The best order of 5 unequal ions in a linear harmonic trap

5 classical particles move on the x axis: 1 of kind A (charge q = 2, trap energy 0.5x²), 2 of kind B (charge q = 3, trap energy 0.5x²) and 2 of kind C (charge q = 6, trap energy 0.5x²). A pair at distance r adds qq′/r. Find the order in the ground state, and enclose its energy E₀.

Bounds, including the cost of other orders, are rounded outwards (lower ones down, upper ones up), and the closest rival's energy down and its slack up. Percentages come from the printed bounds.

Clusters first. Write each trap energy as kx²/2. The k total 5, so Lagrange's identity bounds the trap energy below by Σ_pairs kk′r²/10, and each pair can be minimized alone.
pair | number | energy | best r | minimum
AB | 2 | (1/10)r² + 6/r | 3.107 | 2.8965
AC | 2 | (1/10)r² + 12/r | 3.915 | 4.5979
BB | 1 | (1/10)r² + 9/r | 3.557 | 3.7954
BC | 4 | (1/10)r² + 18/r | 4.481 | 6.0249
CC | 1 | (1/10)r² + 36/r | 5.646 | 9.5639
So E₀ ≥ 52.44. The sum of a triple's three such pair energies has the minimum (certified as below) BAB 10.331 (×1), BAC 14.200 (×4), CAC 19.260 (×1), BBC 17.175 (×2), CBC 22.773 (×2). Each pair lies in 3 triples, and dividing the total by 3 gives E₀ ≥ 55.42. The 5 clusters of 4, divided by 3, give 58.37.

In a fixed order each pair energy is convex in x′ − x, so it lies above its tangent at trial positions, a constant force qq′/r². The particles then decouple. With G the net force on one from the others, minimizing kx²/2 − Gx gives E ≥ E_trial − Σ (kx − G)²/(2k) for that whole order. Take CBABC at −4.2, −1.5, 0, 1.5, 4.2. For each later particle, a row gives the distance, the pair energy and the force on that particle.
C₁ | 2.7, 6.667, 2.469 | 4.2, 2.857, 0.68 | 5.7, 3.158, 0.554 | 8.4, 4.286, 0.51
B₂ | 1.5, 4, 2.667 | 3, 3, 1 | 5.7, 3.158, 0.554
A₃ | 1.5, 4, 2.667 | 4.2, 2.857, 0.68
B₄ | 2.7, 6.667, 2.469
particle | G | kx | slack
C₁ | −4.213 | −4.2 | 8.5×10⁻⁵
B₂ | −1.752 | −1.5 | 0.032
A₃ | 0 | 0 | 0
B₄ | 1.752 | 1.5 | 0.032
C₅ | 4.213 | 4.2 | 8.5×10⁻⁵
The rows' pair energies sum to 16.968 + 10.158 + 6.857 + 6.667, and the trap adds 19.890. The minimum for CBABC is therefore in [60.475, 60.540].

trial for CBABC | lower | upper | gap/E₀
equal spacing 2.1 from −4.2, matched to the equilibrium | 45 | 63 | 30%
equilibrium rounded to 0.1 | 60.475 | 60.540 | 0.11%
equilibrium rounded to 0.01 | 60.52904 | 60.52973 | 0.0011%
equilibrium rounded to 0.001 | 60.52964394 | 60.52964478 | 1.4×10⁻⁶%
Measured from the final upper bound, the cluster bounds leave 13%, 8.4% and 3.6%.

The closest rival, CABBC, taken at −4.1, −1.6, −0.1, 1.6, 4.3, has the unbalanced forces −0.009, −0.077, −0.152, 0.185, −0.046, so it can't go below its energy less its slack, 60.919 − 0.033 = 60.886. Certifying all 16 orders (up to reflection) at their equilibria, in interval arithmetic, took 0.02 s.
rank | order | spacings | E, at least
1 | CBABC | 2.68, 1.54, 1.54, 2.68 | 60.52964451
2 | CABBC | 2.49, 1.50, 1.73, 2.68 | 60.914
3 | BCABC | 2.31, 2.02, 1.55, 2.68 | 64.50
4 | BCBAC | 2.29, 2.23, 1.50, 2.49 | 64.99
5 | BBACC | 1.90, 1.53, 1.98, 3.16 | 65.20
6 | BABCC | 1.73, 1.45, 2.20, 3.15 | 65.90
7 | BBCAC | 1.89, 2.14, 1.92, 2.51 | 66.21
8 | BACBC | 1.74, 1.84, 2.19, 2.68 | 66.38
9 | ACBBC | 1.88, 2.23, 1.73, 2.67 | 66.46
10 | ABBCC | 1.53, 1.67, 2.20, 3.14 | 67.52
11 | ABCBC | 1.52, 2.09, 2.19, 2.67 | 68.12
12 | BCACB | 2.29, 2.04, 2.04, 2.29 | 68.68
13 | ACBCB | 1.86, 2.24, 2.24, 2.27 | 70.77
14 | BACCB | 1.73, 1.82, 2.74, 2.25 | 70.91
15 | ACCBB | 1.84, 2.73, 2.11, 1.86 | 72.37
16 | ABCCB | 1.50, 2.07, 2.73, 2.24 | 72.70
The first equilibrium's energy is at most 60.52964452. So 60.52964451 ≤ E₀ ≤ 60.52964452, and the ground state is CBABC. Any inequivalent order costs at least 0.38 more, about 0.63% of E₀.